Limits on short-range order in an alloy on the two-layer bcc(110) film

The infinite two-layer bcc(110) film consists of the integer points (x, y, z) with z = 0 or 1 and x + y + z even, with metric R² = x² + 2y² + 2z². A fraction θ of the sites hold solute atoms (n = 1), and the rest host atoms (n = 0). Each symmetry class of pairs has a mean P = ⟨nᵢnⱼ⟩ and a Warren–Cowley parameter α = (P − θ²)/(θ − θ²).

class | R² | example | pairs per site
1 | 3 | (0,0,0) to (1,1,0), Δz = 0 | 2
1′ | 3 | (0,0,0) to (1,0,1), Δz = ±1 | 1
2 | 4 | (0,0,0) to (0,1,1), Δz = ±1 | 1

Bound α₂ from both sides, over all arrangements with (θ, α₁, α₁′) = (2/5, 0.5, −0.15), (1/3, −0.5, 0.2) or (1/6, −0.05, 0.5).

An inequality that holds in every state of a small cluster can be averaged over all the cluster's symmetry images. That makes it a linear constraint on the moments (θ, P₁, P₁′, P₂) in any configuration, periodic or not. Below, a, b, c, … are the values on a cluster's sites, in order, and brackets give the classes of their pairs. Coexisting domains of periodic structures attain any weighted mean of their moments.

For (2/5, 0.5, −0.15), P = (4 + 6α)/25.
Trivially P₁ ≥ 0, so α₁ ≥ −2/3. Let I be the pure host, with moments (0, 0, 0, 0). Let II be solute atoms only where y ≡ 0 mod 2 (4-site cell), with moments (1/2, 0, 1/2, 0). The mixture (1/5) I + (4/5) II attains it.
On the pair a (0,0,0), b (1,1,0) [in class 1], L₁ = ⟨b(1−a)⟩ = θ − P₁ ≥ 0.
P₁ = θ − L₁ ≤ 2/5, so α₁ ≤ 1. Let III be the pure solute, with moments (1, 1, 1, 1). The mixture (3/5) I + (2/5) III attains it.

Now fix α₁ = 0.5, so that P₁ = 7/25.
Trivially P₁′ ≥ 0, so α₁′ ≥ −2/3. Let IV be solute atoms only where x ≡ 0 mod 2 (4-site cell), with moments (1/2, 0, 0, 1/2). Let V be solute atoms only where z ≡ 1 mod 2 (2-site cell), with moments (1/2, 1/2, 0, 0). The mixture (1/5) I + (6/25) IV + (14/25) V attains it.
On (0,0,0), (1,0,1) [in class 1′], L₂ = ⟨b(1−a)⟩ = θ − P₁′ ≥ 0.
P₁′ = θ − L₂ ≤ 2/5, so α₁′ ≤ 1. The mixture (12/25) I + (6/25) II + (7/25) III attains it.

Now fix α₁′ = −0.15, so that P₁ = 7/25 and P₁′ = 31/250.
On the triangle a (0,0,0), b (1,1,0), c (1,0,1) [ab in class 1; ac in 1′; bc in 2], the integer N = b+c−a has ⟨N⟩ = θ and ⟨N²⟩ = 3θ − 2P₁ − 2P₁′ + 2P₂, so N(N−1) ≥ 0 gives L₃ = θ − P₁ − P₁′ + P₂ ≥ 0.
P₂ = P₁ + P₁′ + L₃ − θ ≥ 1/250, so α₂ ≥ −13/20. The mixture (51/250) I + (6/25) II + (69/125) V + (1/250) III attains it.
On the sites of L₃, (a−b+c)(a−b+c−1) ≥ 0 gives L₄ = θ − P₁ + P₁′ − P₂ ≥ 0.
P₂ = θ − P₁ + P₁′ − L₄ ≤ 61/250, so α₂ ≤ 7/20. The mixture (81/250) I + (6/25) IV + (39/125) V + (31/250) III attains it. These bounds on α₂ span 60% of a lone pair's range, −2/3 to 1.

For (1/3, −0.5, 0.2), P = (1 + 2α)/9, so P₁ = 0 and P₁′ = 7/45.
On the tetrahedron a (0,0,0), b (1,1,0), c (1,0,1), d (0,1,1) [ab, cd in 1; ac, bd in 1′; ad, bc in 2], N = a+b+c+d has ⟨N⟩ = 4θ and ⟨N²⟩ = 4θ + 4P₁ + 4P₁′ + 4P₂, so (N−1)(N−2) ≥ 0 gives L₅ = 1 − 4θ + 2P₁ + 2P₁′ + 2P₂ ≥ 0.
P₂ = (4θ + L₅ − 1 − 2P₁ − 2P₁′)/2 ≥ 1/90, so α₂ ≥ −9/20. Let VI be solute atoms only where 2x + z ≡ 1 mod 4 (4-site cell), with moments (1/4, 0, 0, 0). The mixture (2/3) VI + (1/45) IV + (14/45) II attains it.
On the sites of L₃, (a+b−c)(a+b−c−1) ≥ 0 gives L₆ = θ + P₁ − P₁′ − P₂ ≥ 0.
P₂ = θ + P₁ − P₁′ − L₆ ≤ 8/45, so α₂ ≤ 3/10. The mixture (1/3) I + (16/45) IV + (14/45) II attains it. These bounds on α₂ span 50% of a lone pair's range, −1/2 to 1.

For (1/6, −0.05, 0.5), P = (1 + 5α)/36, so P₁ = 1/48 and P₁′ = 7/72.
Trivially P₂ ≥ 0, so α₂ ≥ −1/5. The mixture (41/72) I + (7/36) VI + (7/36) II + (1/24) V attains it.
P₂ = θ + P₁ − P₁′ − L₆ ≤ 13/144, so α₂ ≤ 9/20. The mixture (11/16) I + (5/36) IV + (11/72) II + (1/48) III attains it. These bounds on α₂ span 54% of a lone pair's range, −1/5 to 1.

The searches whose results were kept took under 0.01 s, with candidate clusters and inequalities already listed.